Casimir bounds for Cr₁₀Mn₆ as a trivalent cage of 2 triangles, 3 quadrilaterals and 5 hexagons

Sites 1, 4, 5, 6, 8, 10, 11, 12, 15, 16 are Cr³⁺ (s = 3/2); sites 2, 3, 7, 9, 13, 14 are Mn²⁺ (s = 5/2). H = Σ J Sᵢ·Sⱼ over 24 bonds (model values, cm⁻¹):
J = 8 on 1–2, 1–3, 2–5, 3–4, 6–7, 7–8, 7–16, 8–9, 9–10, 9–16, 11–14, 12–13, 13–15, 14–15
J = 4 on 1–8, 4–5, 4–10, 5–6, 6–12, 10–11, 11–12, 15–16
J = 3 on 2–3, 13–14
Bound E₀, the lowest of its 4.9×10¹⁰ energies, by splitting H into solvable pieces.

Bounds are rounded outwards (lower ones down, upper ones up). Gaps, the slack and its shares come from the printed numbers.

If H is a sum of pieces, E₀ is at least the sum of their lowest eigenvalues. S(A) sums the spins on the sites A, so S(A)² = Σ s(s+1) + 2Σ Sᵢ·Sⱼ. Two such spins of sizes a and b, coupled to c (written a ⊗ b → c), have S(A)·S(B) = [c(c+1) − a(a+1) − b(b+1)]/2. Images are under the 4 symmetries generated by (2 3)(4 5)(6 10)(7 9)(11 12)(13 14) and (1 15)(2 13)(3 14)(4 11)(5 12)(8 16).

Minimizing each bond, E₀ ≥ −14×8×(3/2)×(5/2 + 1) − 8×4×(3/2)×(3/2 + 1) − 2×3×(5/2)×(5/2 + 1) = −760.5. That would need S₁·S(2,3,8) = −2×5.25 − 3.75 = −14.25, below its minimum −11.25.

A star is a site with some of its neighbours. A linear program shares the couplings among stars:
  4 S₁·S(2,3,8) ≥ −4×(3/2)×(13/2 + 1) = −45; likewise S₁₅·S(13,14,16)
  1.5 S₂·S(1,3,5) ≥ −1.5×(5/2)×(11/2 + 1) = −24.375; likewise S₃·S(1,2,4), S₁₃·S(12,14,15) and S₁₄·S(11,13,15)
  2 S₄·S(3,5,10) ≥ −2×(3/2)×(11/2 + 1) = −19.5; likewise S₅·S(2,4,6), S₁₁·S(10,12,14) and S₁₂·S(6,11,13)
  8 S₇·S(6,8,16) ≥ −8×(5/2)×(9/2 + 1) = −110; likewise S₉·S(8,10,16)
  2.5 S₁·S(2,3) ≥ −2.5×(3/2)×(5 + 1) = −22.5; likewise S₁₅·S(13,14)
  2 S₄·S(3,10) ≥ −2×(3/2)×(4 + 1) = −15; likewise S₅·S(2,6), S₁₁·S(10,14) and S₁₂·S(6,13)
  2.5 S₂·S₅ ≥ −2.5×(3/2)×(5/2 + 1) = −13.125; likewise S₃·S₄, S₁₁·S₁₄ and S₁₂·S₁₃
Pairs in several pieces get their full J: 4 + 2.5 + 1.5 = 8 on 1–2; 2×1.5 = 3 on 2–3; 2.5 + 2×2 + 1.5 = 8 on 2–5; 2×2 = 4 on 4–5, 4–10 (and pairs equivalent by symmetry). So E₀ ≥ −2×45 − 4×24.375 − 4×19.5 − 2×110 − 2×22.5 − 4×15 − 4×13.125 = −643. No weights do better: ⟨Sᵢ·Sⱼ⟩ = −4.5 on 1–2, 1–3, 7–8, 7–16, 8–9, 9–16, 13–15, 14–15; −2.25 on 1–8, 4–5, 4–10, 5–6, 6–12, 10–11, 11–12, 15–16; −6.5 on 2–3, 13–14; −5.25 on 2–5, 3–4, 11–14, 12–13; −4.75 on 6–7, 9–10 obeys all such inequalities at this energy. But it makes S(1,2,3)² = 21.25 + 2×(−2×4.5 − 6.5) = −9.75, below its minimum 0.75.

Adding triangles:
  4 S₁·S(2,3,8) ≥ −4×(3/2)×(13/2 + 1) = −45; likewise S₁₅·S(13,14,16)
  2 S₄·S(3,5,10) ≥ −2×(3/2)×(11/2 + 1) = −19.5; likewise S₅·S(2,4,6), S₁₁·S(10,12,14) and S₁₂·S(6,11,13)
  8 S₇·S(6,8,16) ≥ −8×(5/2)×(9/2 + 1) = −110; likewise S₉·S(8,10,16)
  S₁·S(2,3) ≥ −(3/2)×(5 + 1) = −9; likewise S₁₅·S(13,14)
  1.5 S(1,2,3)² ≥ 1.5×(1/2)×(3/2) = 1.125; likewise S(13,14,15)²
  2 S₄·S(3,10) ≥ −2×(3/2)×(4 + 1) = −15; likewise S₅·S(2,6), S₁₁·S(10,14) and S₁₂·S(6,13)
  4 S₂·S₅ ≥ −4×(3/2)×(5/2 + 1) = −21; likewise S₃·S₄, S₁₁·S₁₄ and S₁₂·S₁₃
Pairs in several pieces get their full J: 4 + 3 + 1 = 8 on 1–2; 4 + 2×2 = 8 on 2–5; 2×2 = 4 on 4–5, 4–10 (and pairs equivalent by symmetry). Subtract the squares' s(s+1) terms, 3×3.75 + 6×8.75 = 63.75. So E₀ ≥ −2×45 − 4×19.5 − 2×110 − 2×9 + 2×1.125 − 4×15 − 4×21 − 63.75 = −611.5. Bicliques such as S(2,4)·S(3,5) gain nothing.

S(A)², S(B)² and S(A)·S(B) commute, so mixed pieces are solvable too, bonded or not:
  −1.2 S₄·S(1,2,5) + 0.6 S(1,2,5)² is least at 3/2 ⊗ 3/2 → 3: −1.2×2.25 + 0.6×3.75 = −0.45 [4 images]
  4 S₆·S(5,7,12) ≥ −4×(3/2)×(11/2 + 1) = −39; likewise S₁₀·S(4,9,11)
  4 S₇·S(6,8,16) ≥ −4×(5/2)×(9/2 + 1) = −55; likewise S₉·S(8,10,16)
  4 S₈·S(1,7,9) ≥ −4×(3/2)×(13/2 + 1) = −45; likewise S₁₆·S(7,9,15)
  6.8 S₁·S(2,3) + 1.5 S(2,3)² is least at 3/2 ⊗ 3 → 3/2: 6.8×(−6) + 1.5×12 = −22.8 [2 images]
  3.2 S₄·S(3,5) + 0.6 S(3,5)² is least at 3/2 ⊗ 4 → 5/2: 3.2×(−7.5) + 0.6×20 = −12 [4 images]
  3.6 S₂·S₅ ≥ −3.6×(3/2)×(5/2 + 1) = −18.9; likewise S₃·S₄, S₁₁·S₁₄ and S₁₂·S₁₃
Pairs in several pieces get their full J: 6.8 + 1.2 = 8 on 1–2; 1.2 − 1.2 = 0 on 1–4, 2–4; 3.6 + 3.2 + 1.2 = 8 on 2–5; 2×3.2 − 2×1.2 = 4 on 4–5; 2×4 = 8 on 6–7, 7–8 (and pairs equivalent by symmetry). Subtract the squares' s(s+1) terms, 7.2×3.75 + 10.8×8.75 = 121.5. So E₀ ≥ −4×0.45 − 2×39 − 2×55 − 2×45 − 2×22.8 − 4×12 − 4×18.9 − 121.5 = −570.5.

Any state's mean energy bounds E₀ from above. A collinear state with 2, 3, 6, 8, 10, 13, 14, 16 down frustrates 2–3, 4–5, 11–12, 13–14 and gives −14×30 − 6×9 + 2×9 + 2×18.75 = −418.5. In a coupled state Sᵢ acts as gᵢS(A) (projection theorem), with g = 1 at first. Joining A to B adds the energy K times the product S(A)·S(B), where K = Σ J gᵢgⱼ over the bonds between them:
  Align S(6,8,16) to 9/2: g = 1/3.
  S₃ with S₄, 5/2 ⊗ 3/2 → 1: product (2 − 8.75 − 3.75)/2 = −5.25, K = 8, energy −42; g scales by (8.75 − 5.25)/2 = 7/4 and −3/4.
  S₂ with S₅, 5/2 ⊗ 3/2 → 1: product (2 − 8.75 − 3.75)/2 = −5.25, K = 8, energy −42; g scales by (8.75 − 5.25)/2 = 7/4 and −3/4.
  S(2,5) with S(3,4), 1 ⊗ 1 → 2: product (6 − 2 − 2)/2 = 1, K = 3×(7/4)×(7/4) + 4×(−3/4)×(−3/4) = 11.4375, energy 11.4375; g scales by 1/2 and 1/2.
  S₁ with S(2,3,4,5), 3/2 ⊗ 2 → 1/2: product (0.75 − 3.75 − 6)/2 = −4.5, K = 2×8×(7/8) = 14, energy −63; g scales by (3.75 − 4.5)/0.75 = −1 and 2.
  S(1…5) with S(6,8,16), 1/2 ⊗ 9/2 → 5: product (30 − 0.75 − 24.75)/2 = 2.25, K = 4×(−1)×(1/3) + 4×(−3/4)×(1/3) = −7/3, energy −5.25; g scales by (0.75 + 2.25)/30 = 1/10 and 9/10.
  S(1…6,8,16) with S₇, 5 ⊗ 5/2 → 5/2: product (8.75 − 30 − 8.75)/2 = −15, K = 3×8×(3/10) = 7.2, energy −108; g scales by (30 − 15)/8.75 = 12/7 and −5/7.
  S₁₂ with S₁₃, 3/2 ⊗ 5/2 → 1: product (2 − 3.75 − 8.75)/2 = −5.25, K = 8, energy −42; g scales by (3.75 − 5.25)/2 = −3/4 and 7/4.
  S(12,13) with S₁₅, 1 ⊗ 3/2 → 1/2: product (0.75 − 2 − 3.75)/2 = −2.5, K = 8×(7/4) = 14, energy −35; g scales by (2 − 2.5)/0.75 = −2/3 and 5/3.
  S(1…8,16) with S₁₀, 5/2 ⊗ 3/2 → 4: product (20 − 8.75 − 3.75)/2 = 3.75, K = 4×(−9/70) = −18/35, energy −27/14; g scales by (8.75 + 3.75)/20 = 5/8 and 3/8.
  S(1…8,10,16) with S₉, 4 ⊗ 5/2 → 3/2: product (3.75 − 20 − 8.75)/2 = −12.5, K = 2×8×(9/28) + 8×(3/8) = 57/7, energy −1425/14; g scales by (20 − 12.5)/3.75 = 2 and −1.
  S(1…10,16) with S₁₄, 3/2 ⊗ 5/2 → 4: product (20 − 3.75 − 8.75)/2 = 3.75, K = 0, energy 0; g scales by (3.75 + 3.75)/20 = 3/8 and 5/8.
  S(1…10,14,16) with S(12,13,15), 4 ⊗ 1/2 → 7/2: product (15.75 − 20 − 0.75)/2 = −2.5, K = 4×(27/112)×(1/2) + 3×(−7/6)×(5/8) + 8×(5/8)×(5/3) + 4×(27/112)×(5/3) = 2767/336, energy −13835/672; g scales by (20 − 2.5)/15.75 = 10/9 and −1/9.
  S(1…10,12…16) with S₁₁, 7/2 ⊗ 3/2 → 2: product (6 − 15.75 − 3.75)/2 = −6.75, K = 4×(5/16) + 4×(−1/18) + 8×(25/36) = 79/12, energy −44.4375.
So E₀ ≤ −3×42 + 11.4375 − 63 − 5.25 − 108 − 35 − 27/14 − 1425/14 − 13835/672 − 44.4375 = −47477/96, with S = 2.

method | certified E₀ | relative gap to −522.86
24 bonds | ≥ −760.50 | 45%
+ 64 stars | ≥ −643.00 | 23%
+ 2 triangles | ≥ −611.50 | 17%
+ 3 bicliques | ≥ −611.50 | 17%
20 pieces as above | ≥ −570.50 | 9.1%
best mixed pieces found on pairs, ≤ 6 connected sites, stars or bicliques (0.6 s) | ≥ −563.15 | 7.7%
SDP, ⟨O†O⟩ ≥ 0 for O linear in the spins (38 moments, <0.1 s) | ≥ −671.67 | 28%
SDP, O quadratic (1942 moments, 7 s) | ≥ −529.84 | 1.3%
collinear | ≤ −418.50 | 20%
coupled | ≤ −494.55 | 5.4%
matrix-product state (80 multiplets kept, S = 1, 7 s) | ≤ −522.86 | 0

Uncertified ⟨Sᵢ·Sⱼ⟩, averaged over images, in the matrix-product state (coupled state in brackets): −3.18 (−3.71) on 1–2, −1.93 (−0.88) on 1–8, −0.64 (2.44) on 2–3, −4.95 (−5.11) on 2–5, −0.63 (0.47) on 4–5, −1.80 (−0.86) on 4–10, −4.49 (−4.59) on 6–7, −4.30 (−4.26) on 7–8. The last split's slack, −522.86 + 570.5 = 47.64, divides among its pieces by how far their means in that state (from unrounded correlations) exceed their minima:
piece | mean | minimum | share with images
4 S₆·S(5,7,12) | −32.3 | −39 | 28%
3.2 S₄·S(3,5) + 0.6 S(3,5)² | −9.6 | −12 | 20%
6.8 S₁·S(2,3) + 1.5 S(2,3)² | −19.0 | −22.8 | 16%
4 S₈·S(1,7,9) | −42.1 | −45 | 12%
4 S₇·S(6,8,16) | −52.35 | −55 | 11%
3.6 S₂·S₅ | −17.84 | −18.9 | 9%
−1.2 S₄·S(1,2,5) + 0.6 S(1,2,5)² | −0.01 | −0.45 | 4%